24 spin-polarized electrons in a two-dimensional parabolic dot

N = 24 spin-polarized electrons have H = Σ½(pᵢ² + rᵢ²) + ΣV(rᵢⱼ) on ℝ², in oscillator units, with V = 1/r for each of 276 pair distances r. The ratio of the oscillator length to the effective Bohr radius is thus 1. E is the ground-state energy.

Bounds are rounded outwards (lower ones down, upper ones up), and the constants in the tangent and Onsager bounds in the safe direction. Gaps come from the printed numbers.

Filling shells gives 1 × 1 + 2 × 2 + 3 × 3 + 4 × 4 + 5 × 5 + 6 × 6 + 3 × 7 = 112 for V = 0, of which 111 is internal. Keeping fractions x of the internal kinetic energy and y of the trap leaves 111√(xy).

Tangent: convexity in r² gives 1/r ≥ 3/(2 × 3.65) − r²/(2 × 3.65³). Over 276 pairs that uses 24 × 1/3.65³ ≤ 0.49356 of the trap, so E ≥ 1 + 111√0.50644 + 414/3.65, at least 193.41.

Pairs: give them 0.05 of the kinetic energy and 0.51 of the trap, as 0.1p²/24 + 0.51r²/48 + 1/r each. Its levels are certified to be at least 0.4273 in odd states. So E ≥ 1 + 111√(0.95 × 0.49) + 276 × 0.4273 ≥ 194.66. Giving them everything, as Hall and Post do, yields 167.17.

Onsager: centre a countercharge 24 on the centre of mass, ρ = 0, with surface density ∝ √(4.75² − ρ²). In the plane its potential is at least 18π(1 − ρ²/45.125)/4.75, and its self-energy is 172.8π/4.75. Spreading each electron on a sphere of radius 4.75/√72 costs at most √72/4.75. As field energy is positive, ΣV + 0.52765 × ½Σρᵢ² ≥ 1 × (171.431 − 42.874) up to rounding, so E ≥ 1 + 111√0.47235 + 128.557, at least 205.84.

From above, average the C(7, 3) determinants of least quanta at internal frequency Ω. By relative quanta q, with 1/r in units of √(πΩ/2):
q | pairs | ⟨1/r⟩ | product
1 | 19749/256 | 1/2 | 38.572
3 | 21057/256 | 3/8 | 30.845
5 | 7989/128 | 5/16 | 19.504
7 | 4677/128 | 35/128 | 9.991
9 | 3825/256 | 63/256 | 3.677
11 | 693/256 | 231/1024 | 0.611
The sum is 103.200, so the energy is 1 + 55.5(Ω + 1/Ω) + 129.342√Ω, and Ω = 0.64 gives E ≤ 226.72.

Relative to the shift 226.72 − 112, the gaps are 29% for the tangent, 28% for pairs and 18% for Onsager, so 205.84 ≤ E ≤ 226.72.

For other N:
N | free | tangent point | tangent bound | radius | Onsager | Ω | upper
12 | 40 | 3.05 | 63.08 | 4.05 | 63.04 | 0.7 | 71.44
23 | 105 | 3.65 | 180.47 | 4.7 | 191.37 | 0.64 | 211.12
25 | 119 | 3.7 | 206.59 | 4.8 | 220.64 | 0.63 | 242.63
48 | 315 | 4.45 | 593.09 | 5.65 | 667.30 | 0.58 | 717.48